Eight spins with all-to-all anisotropic exchange: bounds from sums of squares

Eight spins ½ in a fully symmetric state have ferromagnetic couplings along x and antiferromagnetic ones along y, in a field (0, 0, 4). On the 9 states of S = 4, with [S_x, S_y] = iS_z,
H = −3 S_x² + S_y² − 4 S_z.
Bound the lowest eigenvalue E.

Bounds are rounded outwards (lower ones down, upper ones up). Gaps and percentages come from the printed numbers, unless stated otherwise.

A coherent state along the unit vector n has ⟨S_x²⟩ = 14 n_x² + 2, so ⟨H⟩ = −42 n_x² + 14 n_y² − 16 n_z − 4. At n = (√0.9639, 0, 0.19), E ≤ −47.523. At the unrounded minimum the curvatures of ⟨H⟩/S are 20.24 and 28.00, so harmonic fluctuations would lower its −47.5238 by (√28.00 − √20.24)²/4, to −47.6809 (uncertified). With m the projection on the unrounded best n, the states m = 3 and 2 lie 24.1 and 41.6 above m = 4, and |⟨4|H|2⟩| ≈ 2.93. Mixing m ≥ 2 gives E ≤ −47.7307 and m ≥ 0 gives E ≤ −47.7366.

Berezin–Lieb. H is an integral over coherent-state projectors, which resolve the identity, of a function found by S_x → 5 n_x and S_x² → 5·5.5 n_x² − 2.5. So E is at least that function's minimum on the sphere. The function is −82.5 n_x² + 27.5 n_y² − 20 n_z + 5. Adding 82.5 (n² − 1) and completing squares, E ≥ 5 − 82.5 − 10²/82.5 ≥ −78.713.

Real squares. Adding 3 times the Casimir S_x² + S_y² + S_z² = 20 gives H + 60 = 4 S_y² + 3 S_z² − 4 S_z. Completing each square, E ≥ −60 − 2²/3 ≥ −61.334. Equality would need the sharp values S_y = 0 and S_z ≈ 0.667, against ΔS_x ΔS_y ≥ |⟨S_z⟩|/2 ≈ 0.3335.

Complex squares are positive too, and bring in the commutators:
A = 0.001 S_x + 0.06 iS_y, A†A = 0.000001 S_x² + 0.0036 S_y² − 0.00006 S_z,
B = 3.001 S_z − 1.97, B†B = 9.006001 S_z² − 11.82394 S_z + 3.8809.
With 3.001 times the Casimir,
H + 60.02 = 0.001 S_x² + 4.001 S_y² + 3.001 S_z² − 4 S_z = A†A/0.001 + B†B/3.001 + r S_y² − 1.97²/3.001,
where r = 4.001 − 0.06²/0.001 ≈ 0.40 > 0. So E ≥ −60.02 − 1.97²/3.001 ≥ −61.314.

Diagonalization gives E ≤ −47.756892, which is about 0.233 below the best coherent state's −47.5238. Gaps are shares of that 0.233. The ground state's unrounded moments give ⟨A†A/0.001⟩ ≈ 5.7, ⟨B†B/3.001⟩ ≈ 7.2 and ⟨r S_y²⟩ ≈ 0.64. The harmonic estimate is too high by 33%. The best sums of squares of polynomials of degree d in the spin give these bounds, beside the (uncertified) moments of their dual solutions. Each row has its own certificate, which isn't printed, so d = 1 can beat the rounded squares above.
d | operators | E ≥ | gap | ⟨S_x²⟩ | ⟨S_y²⟩ | ⟨S_z²⟩ | ⟨S_z⟩ | time
1 | 4 | −61.310998 | 5817% | 19.57 | 0.01 | 0.43 | 0.66 | 20 ms
2 | 9 | −47.849443 | 40% | 15.35 | 1.49 | 3.16 | 0.82 | 70 ms
3 | 16 | −47.761004 | 1.8% | 15.38 | 1.60 | 3.02 | 0.80 | 0.2 s
4 | 25 | −47.756893 | 0.00043% | 15.39 | 1.60 | 3.01 | 0.80 | 0.5 s
exact | – | −47.756893 | – | 15.39 | 1.60 | 3.01 | 0.80 | –

For other spins, with the linear terms multiplied by S/4, the energy, that scale and each method's gap are below. The row S = 4 uses the figures above, and the others unrounded ones.
S | E ≤ | scale | Berezin–Lieb | real squares | d = 1 | d = 2
2 | −11.842 | 0.398 | 4262% | 1633% | 1628% | ≤0.01%
4 | −47.756 | 0.233 | 13286% | 5827% | 5817% | 40%
8 | −194.065 | 0.376 | 15540% | 7245% | 7239% | 21%
16 | −782.736 | 0.715 | 15873% | 7636% | 7632% | 9.7%